Choosing N-representability conditions beyond P, Q and G: 8 electrons in 8 orbitals of the molecule C[SeH2]F

The molecule CH₅FSe (SMILES C[SeH2]F). Bond lengths in Å: C–Se 1.93; C–H4, C–H5 1.09; Se–H8 1.45. We keep 8 electrons in 8 localized RHF/def2-SVP orbitals, and freeze the other 46. Filled in the mean field: 1 = σ(Se–H8), 2 = σ(C–H4), 3 = σ(C–Se), 4 = σ(C–H5). Empty: 5 = σ*(C–Se), 6 = σ*(Se–H8), 7 = σ*(C–H4), 8 = σ*(C–H5).

H = Σ h_pq E_pq + ½ Σ (pq|rs)(E_pq E_rs − δ_qr E_ps), where E_pq = a_p†a_q + b_p†b_q, and a and b annihilate up and down electrons. Our bounds are for this finite model, defined by these rounded integrals, with h_pq = h_qp, (pq|rs) = (qp|rs) = (rs|pq) and all others zero. Repulsion integrals under 15 were replaced by their mean field. All energies are in millihartree.
h11 = −2801, h22 = −3380, h33 = −3406, h44 = −3345, h55 = −2711, h66 = −2051, h77 = −2511, h88 = −2450, h12 = −21, h13 = −109, h14 = −1, h15 = 122, h16 = −93, h23 = −133, h24 = −136, h25 = −51, h26 = 20, h27 = −328, h28 = −52, h34 = −137, h35 = −317, h36 = −51, h37 = −46, h38 = −44, h45 = −51, h47 = −53, h48 = −357, h56 = −16, h57 = 33, h58 = 46, h67 = −47, h68 = −11, h78 = 31
(11|11) = 617, (11|22) = 214, (11|33) = 320, (11|44) = 198, (11|55) = 304, (11|66) = 519, (11|77) = 207, (11|88) = 194, (22|22) = 698, (22|33) = 376, (22|44) = 410, (22|55) = 383, (22|66) = 207, (22|77) = 633, (22|88) = 409, (33|33) = 581, (33|44) = 380, (33|55) = 489, (33|66) = 314, (33|77) = 374, (33|88) = 371, (44|44) = 701, (44|55) = 389, (44|66) = 200, (44|77) = 418, (44|88) = 634, (55|55) = 467, (55|66) = 298, (55|77) = 385, (55|88) = 383, (66|66) = 491, (66|77) = 203, (66|88) = 196, (77|77) = 630, (77|88) = 416, (88|88) = 631
(16|16) = 123, (23|23) = 15, (24|24) = 17, (25|25) = 20, (27|27) = 151, (28|28) = 19, (34|34) = 16, (35|35) = 118, (45|45) = 20, (47|47) = 20, (48|48) = 151, (57|57) = 20, (58|58) = 19, (78|78) = 20
(11|16) = −52, (11|35) = −62, (11|36) = 26, (11|48) = 17, (22|15) = −18, (22|23) = 15, (22|24) = 17, (22|26) = −20, (22|35) = 109, (22|37) = 23, (22|47) = 27, (22|48) = 94, (22|58) = −26, (33|13) = 18, (33|15) = −27, (33|16) = 54, (33|23) = 23, (33|25) = 26, (33|27) = 76, (33|34) = 23, (33|35) = 36, (33|45) = 26, (33|48) = 75, (33|78) = −19, (44|15) = −17, (44|16) = 19, (44|24) = 19, (44|27) = 95, (44|28) = 26, (44|34) = 18, (44|35) = 109, (44|38) = 22, (44|57) = −27, (55|15) = −17, (55|16) = 47, (55|23) = 15, (55|25) = 16, (55|27) = 87, (55|34) = 16, (55|35) = 58, (55|45) = 17, (55|48) = 85, (66|16) = −61, (66|35) = −56, (66|36) = 16, (66|48) = 17, (77|15) = −17, (77|26) = −17, (77|35) = 113, (77|37) = 16, (77|47) = 19, (77|48) = 98, (77|58) = −20, (88|15) = −16, (88|16) = 18, (88|27) = 97, (88|28) = 19, (88|35) = 110, (88|38) = 16, (88|48) = −17, (88|57) = −21
(16|35) = −18, (23|25) = 16, (24|28) = 16, (24|47) = 16, (25|57) = 17, (27|35) = 43, (27|48) = 39, (28|78) = 17, (34|45) = 16, (35|48) = 43, (37|57) = 15, (38|58) = 15, (45|58) = 17, (47|78) = 17

How cheaply can we bound the energy E of the lowest singlet to within 0.15? The variational 2-RDM (two-electron reduced density matrix) lower bound, or bootstrap, is a semidefinite program. Its unknowns are the one- and two-body moments (expectation values), and it minimizes ⟨H⟩ under conditions that the true state meets. The moments that it finds, the minimizer, need not be those of any state. They can be taken real, and averaged over spin rotations. We start with the sum rules ⟨N⟩ = 8, ⟨E_pq N⟩ = 8⟨E_pq⟩ and ⟨S²⟩ = 0, and with ⟨O†O⟩ ≥ 0 for every O that removes two electrons (the P condition), adds two (Q) or moves one (G). At each step we try further conditions, going on to larger ones, up to a limit, if none gains much. We shortlist them by their results, and from that list keep the cheapest that meets the target, or else the cheapest that gains at least three quarters as much as the best.

For orbital 1, say, α1 = a1†a1, β1 = b1†b1, α1′ = 1 − α1, n1 = E11, m1 = 2 − n1, S1 is its spin, and s1 and d1 project on single and double occupation. A configuration lists the number of electrons in each orbital. The upper bound comes from a trial state, here the lowest singlet eigenvector, at −15829.736. Its main configurations, with their weights rounded down, are 22220000 96.3%, 02220200 0.82%, 22022000 0.77%, 20220020 0.72%, 22200002 0.71%, 22111001 0.15%. Numbers are computed in floating point unless they are called proved. Proved bounds are rounded outwards. Unproved energies and gains can be off by 1 in their last digit, as we round them so that they add up. Working uses the printed numbers, an expectation value given without working uses the unrounded moments, and a 0 may be a small number rounded.

Step 1. P, Q and G give −15832.096, which leaves a gap of 2.360. We show a few of the moments, rounded, in units of 10⁻⁵. We mostly pick ones that differ a lot from the trial state's, or that a test below depends on.
moment | meaning | trial state | minimizer
d5 | σ*(C–Se) doubly occupied | 856 | 1002
m2n7 | holes in σ(C–H4) times electrons in σ*(C–H4) | 3253 | 3626
m3m4 | holes in σ(C–Se) times holes in σ(C–H5) | 214 | 1528
m4n6 | holes in σ(C–H5) times electrons in σ*(Se–H8) | 32 | 1192
S3·S5 | spin correlation of σ(C–Se) and σ*(C–Se) | −266 | −236
E42² | a pair from σ(C–H4) to σ(C–H5) | 280 | 871
E53² | a pair from σ(C–Se) to σ*(C–Se) | −17821 | −18557
Against the trial state, the minimizer changes the terms of H that move no electrons by +3.89. Among the others, it saves most on moving a pair from σ(C–Se) to σ*(C–Se) (−0.87), then a pair from σ(C–H5) to σ*(C–H5) (−0.65), then a pair from σ(C–H4) to σ*(C–H4) (−0.65).
With K = n5 + n6 + n7 + n8 electrons excited, ⟨K(K − 1)⟩/⟨K⟩ would be 1 for double excitations alone. It is 1.06 in the trial state and 2.44 in the minimizer, whose excitations come in larger bunches.

Erdahl's T1 condition is ⟨O†O + OO†⟩ ≥ 0 for any sum O of products of three annihilators. The three-body terms cancel. T2 is like T1, but for products of a creator followed by two annihilators. The negative eigenvalues of the whole T1 matrix, over spin orbitals, add up to −17584 in those units, with most weight on products of the orbitals 237 (6%), 458 (6%), 257 (6%) and 348 (5%). Those of T2 add up to −85011, led by 5†38 (2%), 5†37 (2%), 5†35 (2%) and 3†48 (2%).

To find the numbered tests, we scan thousands of simple inequalities at the minimizer, and pick a few that it breaks, favouring short ones with a large estimated gain. For contrast, we sometimes add one that it meets.

(1) X = β3′ + α5 − β5 takes integer values, so X(X − 1) ≥ 0.
⟨½X(X − 1)⟩ = ⟨β5 + β3′α5 − β3′β5 − α5β5⟩ = 1144 + 943 − 1101 − 1002 = −16, which is impossible. The trial state gives 1.7.

(2) This tests the amplitude for moving a pair from σ(C–H4) to σ(C–H5) with the T1 operators u = a2b2a7 and v = a4b4a7, writing (u,v) for ⟨u†v + vu†⟩.
(u,u) = ⟨α2β2α7 + α2′β2′α7′⟩ = ⟨α7 + α2′β2′ − α2′α7 − β2′α7⟩ = 967 + 882 − 953 − 860 = 36
(v,v) = ⟨α4β4α7 + α4′β4′α7′⟩ = ⟨α7 + α4′β4′ − α4′α7 − β4′α7⟩ = 967 + 885 − 215 − 198 = 1439
(u,v) = ⟨a4†b4†b2a2⟩ = 436
For O = 4u − v, (O,O) = 16(36) + 1439 − 8(436) = −1473, which is impossible. The trial state gives 840.

Braces limit O to some orbitals. Three sets in braces give the orbitals for each of O's three factors. Doublet or quartet limits O to that spin. We can ask that a few orbitals have a positive reduced density matrix, with only the electron numbers and spins that the other orbitals can complete. Its higher moments are new unknowns, shared with any other condition on those orbitals.
A condition's cost is its number of Lagrange multipliers: one for an equation or inequality, and r(r + 1)/2 for each spin block with r rows, which makes 6304 for P, Q and G. Its least eigenvalue is that of its matrix at the current minimizer, in the moments' units, with a row for each distinct product of operators. Its gain is the rise in the bound when we add it and solve again. A density matrix has a row for each allowed state. Higher moments are chosen to make the least eigenvalue as large as possible, even where kept conditions share them.
To search for good orbitals for a type of condition, we estimate the gains of many choices, solve with up to three of the most promising, and list the best. Other candidates may just take the orbitals of a numbered test. In all we solve with 14 conditions, and list 9.
condition | cost | least eigenvalue | gain
(1) alone | 1 | – | 0.010
(2) with any coefficients | 3 | −88 | 0.161
T1 on {7}{2,4}{2,4} | 11 | −88 | 0.161
density matrix of {3,5} | 15 | −3.7 | 0.010
T1 on {4,5,7,8} | 220 | −128 | 0.430
quartet T2 on {3,4,7,8}†{3,5,8}{4,5,8} | 300 | −184 | 0.393
T1 on {7,8}{2,3,4}{5,7,8} | 345 | −247 | 0.760
T2 on {1,3,5,7,8}†{2}{2,7,8} | 380 | −181 | 0.262
density matrix of {3,4,5,8} | 945 | −11 | 0.675
We keep T1 on {7,8}{2,3,4}{5,7,8}, and the gap falls to 1.600.

Step 2. The unit is now 10⁻⁴.
moment | meaning | trial state | minimizer
m1m4 | holes in σ(Se–H8) times holes in σ(C–H5) | 3 | 118
m1n5 | holes in σ(Se–H8) times electrons in σ*(C–Se) | 10 | 114
m1n6 | holes in σ(Se–H8) times electrons in σ*(Se–H8) | 344 | 351
m4n6 | holes in σ(C–H5) times electrons in σ*(Se–H8) | 3 | 107
E53² | a pair from σ(C–Se) to σ*(C–Se) | −1782 | −1830
⟨K(K − 1)⟩/⟨K⟩ is 2.04, against 1.06 in the trial state.

The negative eigenvalues of T1 add up to −1189, led by 156 (6%), 237 (6%), 348 (5%) and 468 (4%). Those of T2 add up to −5347, led by 5†35 (2%), 5†48 (2%), 5†27 (2%) and 8†35 (2%).

(3) X = α5 + α6 + β6 − α1′ − β1′ takes integer values, so X(X − 1) ≥ 0.
⟨½X(X − 1)⟩ = ⟨α1′ + β1′ + α1′β1′ − α1′α5 − β1′α5 − α1′α6 − β1′α6 − α1′β6 − β1′β6 + α5α6 + α5β6 + α6β6⟩ = 90 + 90 + 86 − 27 − 30 − 89 − 86 − 86 − 89 + 21 + 23 + 87 = −10, which is impossible. The trial state gives 0.3.

(4) Let T = S1 + S3 + S5, the spin of σ(Se–H8), σ(C–Se) and σ*(C–Se), and X = s3 − s1 − s5. If just 3 is singly occupied, X = 1 and a spin is left over, so T² ≥ ¾. Otherwise X ≤ 0. So T² ≥ ¾X.
⟨T² − ¾X⟩ = ⟨(3/2) s1 + (3/2) s5 + 2 S1·S3 + 2 S1·S5 + 2 S3·S5⟩ = (3/2)(8) + (3/2)(29) + 2(−8) + 2(5) + 2(−23) = 3.5, so it holds. The trial state gives 7.3.

(5) This tests the spins and occupations of σ(Se–H8), σ*(C–Se) and σ*(Se–H8) with the T1 operators u = a1b5a6 and v = a1a5b6.
(u,u) = ⟨α1β5α6 + α1′β5′α6′⟩ = ⟨α1′ − α1′β5 − α1′α6 + β5α6⟩ = 90 − 30 − 89 + 23 = −6, which is already impossible
(v,v) = ⟨α1α5β6 + α1′α5′β6′⟩ = ⟨α1′ − α1′α5 − α1′β6 + α5β6⟩ = 90 − 27 − 86 + 23 = 0
(u,v) = ⟨−a5†b6†b5a6⟩ = −3
For O = 3u + v, (O,O) = 9(−6) + 0 + 6(−3) = −72, which is impossible. The trial state gives 3.

We solve with 14 conditions, and list 10.
condition | cost | least eigenvalue | gain
(5) with any coefficients | 3 | −6.6 | 0.046
density matrix of {1,5,6} | 105 | −1.4 | 0.121
(3) for every choice of orbitals | 168 | – | 0.052
T1 on {1,3}{1,6}{2,5,6} | 218 | −13 | 0.101
quartet T2 on {2,3,5,7} | 300 | −14 | 0.170
density matrices of {1,3,6}, {2,3,7} and {2,5,7} | 315 | −1.2 | 0.209
(5) for every choice of orbitals | 336 | – | 0.048
T1 on {2,3,4,7,8} | 875 | −9.6 | 0.364
density matrix of {3,4,5,8} | 945 | −0.53 | 0.294
T2 on {3,4,5,7}†{4,8}{3,5,8} | 1200 | −11 | 0.123
We keep T1 on {2,3,4,7,8}, and the gap falls to 1.236.

Step 3.
moment | meaning | trial state | minimizer
m1m4 | holes in σ(Se–H8) times holes in σ(C–H5) | 3 | 134
m4n6 | holes in σ(C–H5) times electrons in σ*(Se–H8) | 3 | 133
m4n8 | holes in σ(C–H5) times electrons in σ*(C–H5) | 324 | 340
E53² | a pair from σ(C–Se) to σ*(C–Se) | −1782 | −1817
E72E84 | electrons from σ(C–H4) to σ*(C–H4) and from σ(C–H5) to σ*(C–H5) | −612 | −679
⟨K(K − 1)⟩/⟨K⟩ is 2.04, against 1.06 in the trial state.

The negative eigenvalues of T1 add up to −1010, led by 468 (8%), 127 (6%), 136 (5%) and 156 (5%). Those of T2 add up to −4617, led by 1†48 (2%), 5†35 (2%), 6†27 (2%) and 3†48 (2%).

(6) X = α6 + α8 − α4′ takes integer values, so X(X − 1) ≥ 0.
⟨½X(X − 1)⟩ = ⟨α4′ − α4′α6 − α4′α8 + α6α8⟩ = 95 − 33 − 91 + 21 = −8, which is impossible. The trial state gives 2.7.

T2′ extends T2 by letting each of its two squares add its own single annihilators, on any of the same orbitals, to O.
We solve with 18 conditions, and list 10.
condition | cost | least eigenvalue | gain
(6) for every choice of orbitals | 56 | – | 0.016
density matrix of {4,6,8} | 105 | −0.74 | 0.013
T2 on {1,4,5}†{3,4}{5,8} | 378 | −9.6 | 0.042
quartet T2 on {3,4,5,8}†{3,4,5,8}{4,5,7,8} | 820 | −10 | 0.135
T1 on {3,4,5,7,8} | 875 | −11 | 0.146
density matrix of {2,3,5,7} | 945 | −0.38 | 0.200
T1 on {1,6}{1,3,7}{1,2,4,5} | 973 | −14 | 0.110
T2′ on {3,4,5}†{3,4,5}{5,7,8} | 2191 | −10 | 0.070
T1 on {2,3,4,5,7,8} | 2695 | −16 | 0.551
T2′ on {2,3,5,7} | 2928 | −17 | 0.144
We keep T1 on {2,3,4,5,7,8}, and the gap falls to 0.685.

Step 4.
moment | meaning | trial state | minimizer
m1n5 | holes in σ(Se–H8) times electrons in σ*(C–Se) | 10 | 116
m4n6 | holes in σ(C–H5) times electrons in σ*(Se–H8) | 3 | 107
m4n8 | holes in σ(C–H5) times electrons in σ*(C–H5) | 324 | 330
E53² | a pair from σ(C–Se) to σ*(C–Se) | −1782 | −1810
E72E84 | electrons from σ(C–H4) to σ*(C–H4) and from σ(C–H5) to σ*(C–H5) | −612 | −647
Against the trial state, the minimizer changes the terms of H that move no electrons by +1.75. Among the others, it saves most on moving a pair from σ(C–Se) to σ*(C–Se) (−0.33), then two electrons from σ(C–H4) and σ(C–H5) to σ*(C–H4) and σ*(C–H5) (−0.27), then a pair from σ(C–H4) to σ*(C–H4) (−0.22).
⟨K(K − 1)⟩/⟨K⟩ is 1.71, against 1.06 in the trial state.

The negative eigenvalues of T1 add up to −584, led by 468 (13%), 127 (10%), 146 (7%) and 156 (6%). Those of T2 add up to −2445, led by 1†48 (3%), 6†27 (3%), 6†16 (3%) and 5†16 (2%).

(7) This tests the amplitude for moving an electron from σ*(Se–H8) to σ*(C–H4) with the T1 operators u = a4b6a8 and v = a4b7a8.
(u,u) = ⟨α4β6α8 + α4′β6′α8′⟩ = ⟨α4′ − α4′β6 − α4′α8 + β6α8⟩ = 93 − 27 − 89 + 14 = −9, which is already impossible
(v,v) = ⟨α4β7α8 + α4′β7′α8′⟩ = ⟨α4′ − α4′β7 − α4′α8 + β7α8⟩ = 93 − 8 − 89 + 5 = 1
(u,v) = ⟨−b7†b6α4′ + b7†b6α8⟩ = −(−3) + (−2) = 1
For O = 5u − v, (O,O) = 25(−9) + 1 − 10(1) = −234, which is impossible. The trial state gives 68.

We solve with 13 conditions, and list 9.
condition | cost | least eigenvalue | gain
density matrices of {1,3,6}, {1,4,8}, {1,5,6} and {2,6,7} | 420 | −1.6 | 0.104
density matrix of {4,6,7,8} | 945 | −0.21 | 0.025
density matrix of {1,4,5,8} | 945 | −0.33 | 0.036
density matrices of {1,4,5,8} and {1,4,6,8} | 1890 | −0.66 | 0.044
quartet T2 on {1,2,6}†{1,2,5,6,8}{2,3,4,5,6,7,8} | 2850 | −11 | 0.075
quartet T2 on {1,2,6,7}†{1,2,3,4,6}{2,3,4,5,6,7,8} | 5050 | −12 | 0.109
T1 on {1,2,3,4,5,6,7} | 6958 | −16 | 0.162
T2′ on {1,2,3,4,5,6,7}†{2,5}{1,3,6,7} | 9597 | −13 | 0.082
all of T1 | 15792 | −18 | 0.235
We keep all of T1, and the gap falls to 0.450.

Step 5.
moment | meaning | trial state | minimizer
m1m4 | holes in σ(Se–H8) times holes in σ(C–H5) | 3 | 94
m4n6 | holes in σ(C–H5) times electrons in σ*(Se–H8) | 3 | 96
n6n8 | electrons in σ*(Se–H8) times electrons in σ*(C–H5) | 3 | 90
E53² | a pair from σ(C–Se) to σ*(C–Se) | −1782 | −1804
E72E84 | electrons from σ(C–H4) to σ*(C–H4) and from σ(C–H5) to σ*(C–H5) | −612 | −645
⟨K(K − 1)⟩/⟨K⟩ is 1.57, against 1.06 in the trial state.

The whole T1 matrix has hardly any negative part. The negative eigenvalues of T2 add up to −268, led by 6†16 (11%), 8†48 (8%), 1†16 (7%) and 6†66 (6%).

We solve with 5 conditions, and list 4.
condition | cost | least eigenvalue | gain
density matrices of {1,3,5,6} and {1,5,6,7} | 1890 | −0.32 | 0.047
quartet T2 on {2,3,4,5,6,7,8}†{2,4,5,7,8}{3,4,5,7,8} | 5565 | −0.66 | 0.012
T1 on {1,2,3,4,5,6,7} | 6958 | 0 | 0.000
T2 on {2,3,4,5,7,8} | 27531 | −2.3 | 0.099
The last addition has cut the gain of T1 on {1,2,3,4,5,6,7} from 0.162 to 0.000. We keep T2 on {2,3,4,5,7,8}, and the gap falls to 0.351.

Step 6.
moment | meaning | trial state | minimizer
m1m4 | holes in σ(Se–H8) times holes in σ(C–H5) | 3 | 80
m1n8 | holes in σ(Se–H8) times electrons in σ*(C–H5) | 3 | 74
m4n6 | holes in σ(C–H5) times electrons in σ*(Se–H8) | 3 | 79
E53² | a pair from σ(C–Se) to σ*(C–Se) | −1782 | −1798
E72E53 | electrons from σ(C–H4) to σ*(C–H4) and from σ(C–Se) to σ*(C–Se) | −790 | −814
⟨K(K − 1)⟩/⟨K⟩ is 1.48, against 1.06 in the trial state.

The negative eigenvalues of T2 add up to −224, led by 6†16 (11%), 1†16 (8%), 8†48 (6%) and 6†66 (5%).

We solve with 3 conditions, and list 2.
condition | cost | least eigenvalue | gain
density matrices of {1,3,5,6} and {1,5,6,7} | 1890 | −0.37 | 0.047
T2 on {1,3,5,6,8}†{1,6}{3,5,6,7} | 3480 | −4.7 | 0.019
We keep the density matrices of {1,3,5,6} and {1,5,6,7}, and the gap falls to 0.304.

In one more step we solve with 5 conditions, but the one that we would keep narrows the gap by only 6%. We stop without it.

These six additions cost 49128, and fall short of the target. Leaving out each addition in turn would lose 0.000, 0.000, 0.000, 0.091, 0.099 and 0.047. For comparison, P, Q and G would leave 0.450 with all of T1 at a cost of 15792, or 0.047 with all of T2′ at a cost of 164856.

For the conditions that we kept, the Lagrange multipliers write H as a constant plus terms with nonnegative expectation values (a sum-of-squares certificate, too long to print). Rounding them and the trial state, checking in exact arithmetic and rounding the result outwards proves −15830.040 ≤ E ≤ −15829.735.
Evaluating the certificate in the trial state shows where the remaining gap is, rounded so as to add up: 0.002 in P, 0.011 in Q, 0.173 in G, 0.039 in all of T1, 0.069 in T2 on {2,3,4,5,7,8} and 0.010 in the density matrices of {1,3,5,6} and {1,5,6,7}. The other conditions have under 0.001 each.